Borromean windows of AAAAB and its parts, in soft-core wells

Particles move in the three-dimensional continuum at zero total momentum, with H = Σkᵢpᵢ² + gΣxᵢⱼ v(rᵢⱼ), p = −i∇ and v(r) = 2 exp(−(r/0.5)²) − exp(−r²). Here k = ħ²/2m is 1/2 for A and 1 for B, and x is 0 for AA and 1 for AB. Like particles are bosons. For AAB, AAAB and AAAAB, numbered as written, bound the critical g above which H has negative spectrum. Which can be bound while none of their parts is?

Bounds are rounded outwards (lower ones down, upper ones up), which can only narrow a proved window. The table's ratios come from the printed bounds, and are also rounded outwards.

Counting nodes at zero energy shows that p² + gv first binds at g₀ ∈ [4.1876, 4.1877]. So a pair binds at g₀(kᵢ + kⱼ)/x, which is in [6.281, 6.282] for AB.
If the kinetic energy T is at least Σaᵢⱼpᵢⱼ², with each pᵢⱼ conjugate to rᵢⱼ, then H ≥ 0 for g ≤ g₀ min(a/x). The naive shares (kᵢ + kⱼ)/(number of bodies − 1) drop each pair's overall motion, and Hall and Post's (kᵢ + kⱼ)(mᵢ + mⱼ)/Σm do not. Better still, take a simplex with squared edges Dᵢⱼ, put (Dⱼₗ − Dᵢₗ)/2Dᵢⱼ of each spectator's pₗ into pᵢⱼ, match T whenever pᵢ = −pⱼ and the rest vanish, and tune D until a is nearly proportional to x. Shares and their equations are exact rationals, used unrounded, and decimals of a/x are rounded down. In the other direction, a trial state has negative energy above g = ⟨T⟩/⟨−Σxv⟩.

AAB. For AB, the naive a/x = 3/4 gives 3.140, and Hall and Post's 9/10 gives 3.768. Edges D₁₂ = 21 and D₁₃ = 17 give p₁₂ = (p₁ − p₂)/2 and p₁₃ = (p₁ − p₃)/2 − (2/17)p₂. Matching needs
a₁₂ + 0.7630 a₁₃ ≈ 1
(1/4) a₁₂ + 1.1462 a₁₃ ≈ 1.5
so T ≈ 0.001811 p₁₂² + 1.308 (p₁₃² + p₂₃²). Now a/x ≥ 1.308, and nothing binds up to 5.477.

AAAB. For AB, the naive a/x = 1/2 gives 2.093, and Hall and Post's 9/14 gives 2.692. Edges D₁₂ = 40 and D₁₄ = 31 give p₁₂ = (p₁ − p₂)/2 and p₁₄ = (p₁ − p₄)/2 − (9/62)(p₂ + p₃). Matching needs
(3/2) a₁₂ + 0.8325 a₁₄ ≈ 1
(1/2) a₁₂ + 1.2518 a₁₄ ≈ 1.5
so T ≈ 0.002136 (p₁₂² + p₁₃² + p₂₃²) + 1.197 (p₁₄² + p₂₄² + p₃₄²). Now a/x ≥ 1.197, and nothing binds up to 5.012.

AAAAB. For AB, the naive a/x = 3/8 gives 1.570, and Hall and Post's 1/2 gives 2.093. Edges D₁₂ = 105 and D₁₅ = 79 give p₁₂ = (p₁ − p₂)/2 and p₁₅ = (p₁ − p₅)/2 − (13/79)(p₂ + p₃ + p₄). Matching needs
2 a₁₂ + 0.8833 a₁₅ ≈ 1
(3/4) a₁₂ + 1.3376 a₁₅ ≈ 1.5
so T ≈ 0.006289 (p₁₂² + p₁₃² + p₁₄² + p₂₃² + p₂₄² + p₃₄²) + 1.118 (p₁₅² + p₂₅² + p₃₅² + p₄₅²). Now a/x ≥ 1.117, and nothing binds up to 4.677.

Sums of correlated Gaussians (their number and time in brackets) give upper bounds. The last column is the critical g relative to the g at which one of the cluster's pairs first binds, so it is at most 1.
cluster | critical g ≥ | ≤, small basis | ≤, large basis | ratio
AAB | 5.477 | 6.134 (8, 0.2 s) | 6.077 (32, 0.7 s) | [0.871, 0.968]
AAAB | 5.012 | 5.885 (6, 0.1 s) | 5.816 (28, 3.3 s) | [0.797, 0.926]
AAAAB | 4.677 | 5.630 (6, 0.7 s) | 5.586 (28, 29 s) | [0.744, 0.890]
AAB is bound with no bound part for 6.077 < g ≤ 6.281. AAAB has negative spectrum before any pair does, but AAB is only excluded up to 5.477, so which of them binds first is undecided. AAAAB has negative spectrum before any pair does, but AAAB is only excluded up to 5.012, so which of them binds first is undecided.